Proving Temple's hypothesis for ¹Σ⁺, ³Σ⁺ and ³Π in BH₃⁶⁺ (line, R = 1.25 bohr)

Two electrons move in the continuum around fixed nuclei: B, H(1), H(2) and H(3) lie on a line in that order, with spacing R, where R = 1.25. In atomic units Ĥ = h₁ + h₂ + 1/r₁₂, with h = −∇²/2 − 5/r_B − 1/r_H(1) − 1/r_H(2) − 1/r_H(3). Energies omit the nuclear repulsion, 2·1/1.25 + 5/1.25 + 1/2.5 + 5/2.5 + 5/3.75 ≈ 9.333. The point group is C∞v, of whose rotations about the z axis only multiples of 45° are used to sort the states. In each of the sectors ¹Σ⁺ (totally symmetric), ³Σ⁺ and ³Π (transforming like x), the levels are E₀ ≤ E₁ ≤ …, with each multiplet counted once. How much repulsion must a bound on E₁ keep for Temple's inequality to bound E₀?

Bounds are rounded outwards (lower ones and ρ down, upper ones up). Gaps and widths come from the printed numbers, and the gaps are rounded up.

For a normalized ψ of K symmetrized correlated Gaussians, λ = ⟨Ĥ⟩ is an upper bound and r = (Ĥ − λ)ψ is the residual. If λ < ρ ≤ E₁, then (Ĥ − E₀)(Ĥ − ρ) ≥ 0, which gives Temple's E₀ ≥ λ − ‖r‖²/(ρ − λ). Even with half its kinetic energy, h is certified to stay above −30. So with T the electrons' kinetic energy and any s > 0, Ĥ + c ≥ (T + s)/2 for c = 60 + s/2. Dividing the product by Ĥ + c discounts the residual's short wavelengths, and gives the weighted bound E₀ ≥ λ − μ(ρ + c)/(ρ − λ) for a certified μ ≥ 2⟨r|(T + s)⁻¹|r⟩. Both norms are rounded up far enough to cover the rounding of λ.

The states of h below −1.95 are counted by the eigenvalues above 1 of its Birman–Schwinger kernel. Expanding that in 1540 Sturmians, with a bound on the rest, shows that eigenvalue number 19 is at most 0.969, so there are only 18: 8×σ + 4×π + δ. Gaussian orbitals |i⟩ approximate those, and 7×σ + 3×π + δ more, marked °, allow for correlation. Bounds on their residuals prove h ≥ Σ eᵢ|i⟩⟨i| − 1.95(1 − P), where P projects on all 33. These are the main ones used below, with their radius about the centre of charge, their mean inverse distance from each kind of centre (which shows where they sit) and their e:

orbital | √⟨r²⟩ | ⟨1/r_B⟩ | ⟨1/r_H(1)⟩ | ⟨1/r_H(2)⟩ | ⟨1/r_H(3)⟩ | e
1σ | 0.994 | 5.00 | 0.80 | 0.40 | 0.27 | −13.972
2σ | 0.894 | 1.14 | 1.54 | 0.64 | 0.35 | −5.336
1π | 1.33 | 1.27 | 0.75 | 0.41 | 0.27 | −4.502
3σ | 1.78 | 1.30 | 0.55 | 0.33 | 0.23 | −4.213
4σ | 1.7 | 0.64 | 0.85 | 1.28 | 0.67 | −3.773
2π | 1.8 | 0.63 | 0.73 | 0.59 | 0.38 | −2.884
5σ | 2.2 | 0.60 | 0.86 | 0.69 | 0.76 | −2.862
6σ | 2.3 | 0.57 | 0.60 | 0.52 | 0.56 | −2.575
3π | 2.6 | 0.61 | 0.46 | 0.31 | 0.23 | −2.321
7σ | 3.1 | 0.61 | 0.36 | 0.26 | 0.20 | −2.154
4π | 2.6 | 0.45 | 0.48 | 0.56 | 0.49 | −2.063
9σ° | 1.9 | 0.90 | 1.07 | 0.59 | 0.47 | −1.608
5π° | 2.2 | 0.95 | 0.56 | 0.35 | 0.25 | −1.142
11σ° | 2.3 | 1.01 | 0.93 | 0.37 | 0.24 | −0.734
6π° | 1.5 | 1.40 | 0.83 | 0.42 | 0.29 | −0.527
14σ° | 1.1 | 3.65 | 1.01 | 0.46 | 0.29 | 4.786
7π° | 1.2 | 3.31 | 0.80 | 0.40 | 0.27 | 4.835

Without repulsion a configuration has its bare energy, the sum of its e. A state with an electron outside P is only known to lie above −13.972 − 1.95 = −15.922, a ceiling on every bound from these orbitals. Bazley's projection restores part of the repulsion: by Cauchy–Schwarz, 1/r₁₂ is at least the operator that is (Q r₁₂ Q)⁻¹ on a set Q of configurations and 0 elsewhere, so that replacement lowers every level. A bound is set either by an eigenvalue of the matrix inside Q or by something left outside. Q starts from the lowest two configurations. Each later step adds the lowest one outside if that holds the bound down, and otherwise the one that gains most at that step. The first few give a certificate: with their bare energies D on a diagonal and a rounded matrix M ≥ Q r₁₂ Q, completing squares in D + M⁻¹ − x leaves as many negative ones as there are eigenvalues below x. That is done with the exact M⁻¹ and shown rounded, without terms under 0.0005, and rounding M and x can leave it a little below the table's row for the same configurations. The conclusions use each table's last row, and not these short certificates. Each table also shows how far below λ the two bounds on E₀ fall with that ρ, rounded up.

¹Σ⁺ has 15·16/2 (σ⊗σ) + 7·8/2 (π⊗π) + 2·3/2 (δ⊗δ) = 151 configurations. With K = 128 (15 s), λ = −24.9727510, ‖r‖² = 3.00, s = 20, c = 70 and μ = 1.65×10⁻⁶.

added to Q | its bare energy | ρ set by | ρ | ρ − λ | Temple gap | weighted gap
nothing |  | 1σ 2σ | −19.308 | 5.6647510 | 0.530 | 0.0000148
(1σ)² | −13.972 − 13.972 = −27.944 | 1σ 2σ | −19.308 | 5.6647510 | 0.530 | 0.0000148
1σ 2σ | −13.972 − 5.336 = −19.308 | Q's matrix | −18.448 | 6.5247510 | 0.460 | 0.0000131
1σ 4σ | −13.972 − 3.773 = −17.745 | Q's matrix | −18.419 | 6.5537510 | 0.458 | 0.0000130
1σ 6σ | −13.972 − 2.575 = −16.547 | Q's matrix | −18.403 | 6.5697510 | 0.457 | 0.0000130
1σ 9σ° | −13.972 − 1.608 = −15.580 | Q's matrix | −18.386 | 6.5867510 | 0.456 | 0.0000130
1σ 14σ° | −13.972 + 4.786 = −9.186 | Q's matrix | −18.370 | 6.6027510 | 0.455 | 0.0000130
all 151 |  | Q's matrix | −18.313 | 6.6597510 | 0.451 | 0.0000129

Dropping the repulsion already gives ρ > λ. For the first three, with x = −18.42:

rows of M | rows of M⁻¹, to four decimals | diagonal of D + M⁻¹ − x
0.439  −0.077  −0.040 | 2.3144  0.1724  0.0691 | −7.2096
−0.077  1.181  −0.368 | 0.1724  0.9049  0.1505 | 0.0169
−0.040  −0.368  2.258 | 0.0691  0.1505  0.4686 | 1.1436

The quadratic form is about −7.210(v₁ − 0.024v₂ − 0.010v₃)² + 1.144(v₃ + 0.133v₂)² + 0.0008v₂². Outside Q nothing is below 1σ 3σ at −18.185, so E₁ ≥ −18.42, against the table's −18.419.

³Σ⁺ has 15·14/2 (σ⊗σ) + 7·6/2 (π⊗π) + 2·1/2 (δ⊗δ) = 127 configurations. With K = 256 (48 s), λ = −18.386508, ‖r‖² = 2.73, s = 20, c = 70 and μ = 8.88×10⁻⁶.

added to Q | its bare energy | ρ set by | ρ | ρ − λ | Temple gap | weighted gap
nothing |  | 1σ 3σ | −18.185 | 0.201508 | 13.6 | 0.002284
1σ 2σ | −13.972 − 5.336 = −19.308 | 1σ 3σ | −18.185 | 0.201508 | 13.6 | 0.002284
1σ 3σ | −13.972 − 4.213 = −18.185 | 1σ 4σ | −17.745 | 0.641508 | 4.26 | 0.000724
1σ 4σ | −13.972 − 3.773 = −17.745 | Q's matrix | −17.308 | 1.078508 | 2.54 | 0.000434
1σ 7σ | −13.972 − 2.154 = −16.126 | Q's matrix | −17.287 | 1.099508 | 2.49 | 0.000426
1σ 11σ° | −13.972 − 0.734 = −14.706 | Q's matrix | −17.274 | 1.112508 | 2.46 | 0.000421
1σ 5σ | −13.972 − 2.862 = −16.834 | Q's matrix | −17.267 | 1.119508 | 2.44 | 0.000419
all 127 |  | Q's matrix | −17.223 | 1.163508 | 2.35 | 0.000403

Dropping the repulsion already gives ρ > λ. For the first three, with x = −17.309:

rows of M | rows of M⁻¹, to four decimals | diagonal of D + M⁻¹ − x
1.215  −0.081  −0.349 | 0.8651  0.0591  0.1327 | −1.1339
−0.081  1.147  0.017 | 0.0591  0.8760  0.0025 | 0.0000
−0.349  0.017  2.268 | 0.1327  0.0025  0.4613 | 0.0253

The quadratic form is about −1.134(v₁ − 0.052v₂ − 0.117v₃)² + 0.0408(v₃ + 0.231v₂)² + 0.0009v₂². Outside Q nothing is below 1σ 5σ at −16.834, so E₁ ≥ −17.309, against the table's −17.308.

³Π has 15·7 (σ⊗π) + 7·2 (π⊗δ) = 119 configurations. With K = 256 (86 s), λ = −17.394695, ‖r‖² = 2.54, s = 20, c = 70 and μ = 1.26×10⁻⁵. This ψ also reaches ³Φ, which Bazley's bound puts above −15.922.

added to Q | its bare energy | ρ set by | ρ | ρ − λ | Temple gap | weighted gap
nothing |  | 1σ 2π | −16.856 | 0.538695 | 4.72 | 0.001244
1σ 1π | −13.972 − 4.502 = −18.474 | 1σ 2π | −16.856 | 0.538695 | 4.72 | 0.001244
1σ 2π | −13.972 − 2.884 = −16.856 | Q's matrix | −16.337 | 1.057695 | 2.41 | 0.000640
1σ 4π | −13.972 − 2.063 = −16.035 | Q's matrix | −16.324 | 1.070695 | 2.38 | 0.000632
1σ 6π° | −13.972 − 0.527 = −14.499 | Q's matrix | −16.314 | 1.080695 | 2.36 | 0.000626
1σ 5π° | −13.972 − 1.142 = −15.114 | Q's matrix | −16.302 | 1.092695 | 2.33 | 0.000620
1σ 7π° | −13.972 + 4.835 = −9.137 | Q's matrix | −16.299 | 1.095695 | 2.32 | 0.000618
all 119 |  | Q's matrix | −16.290 | 1.104695 | 2.30 | 0.000613

Dropping the repulsion already gives ρ > λ. For the first three, with x = −16.325:

rows of M | rows of M⁻¹, to four decimals | diagonal of D + M⁻¹ − x
1.054  −0.209  −0.093 | 0.9762  0.1154  0.0519 | −1.1728
−0.209  2.001  −0.517 | 0.1154  0.5375  0.0995 | 0.0065
−0.093  −0.517  2.900 | 0.0519  0.0995  0.3642 | 0.6542

The quadratic form is about −1.173(v₁ − 0.098v₂ − 0.044v₃)² + 0.657(v₃ + 0.159v₂)² + 0.0012v₂². Outside Q nothing is below 1σ 3π at −16.293, so E₁ ≥ −16.325, against the table's −16.324.

Below, E₀ is enclosed by λ and the smallest gap. Separate Ritz calculations bound E₁ from above. The width of E₀'s enclosure is given relative to the ionization energy (the ion's ground energy, from a separate trial function, less this level's upper bound: −13.970 + 24.972 = 11.002 for ¹Σ⁺, −13.970 + 18.386 = 4.416 for ³Σ⁺, −13.970 + 17.394 = 3.424 for ³Π).

sector | leading configurations of E₀ → E₁ (uncertified) | E₀ | width | E₁ | E₁ − E₀
¹Σ⁺ | (1σ)² (98%) → 1σ 2σ (93%) | [−24.9727639, −24.9727510] | 0.00012% | [−18.313, −18.289] | [6.659, 6.684]
³Σ⁺ | 1σ 2σ (96%) → 1σ 4σ (58%) | [−18.386911, −18.386508] | 0.0091% | [−17.223, −17.214] | [1.163, 1.173]
³Π | 1σ 1π (96%) → 1σ 2π (93%) | [−17.395308, −17.394695] | 0.018% | [−16.29, −16.268] | [1.104, 1.128]

The second Ritz value of ψ's Gaussians, −18.166 in ¹Σ⁺ and −17.208 in ³Σ⁺, is above E₁ and would be a false ρ. The lowest triplet is ³Σ⁺, as the same methods give ³Π ≥ −17.395308 and at least −15.922 in every other sector.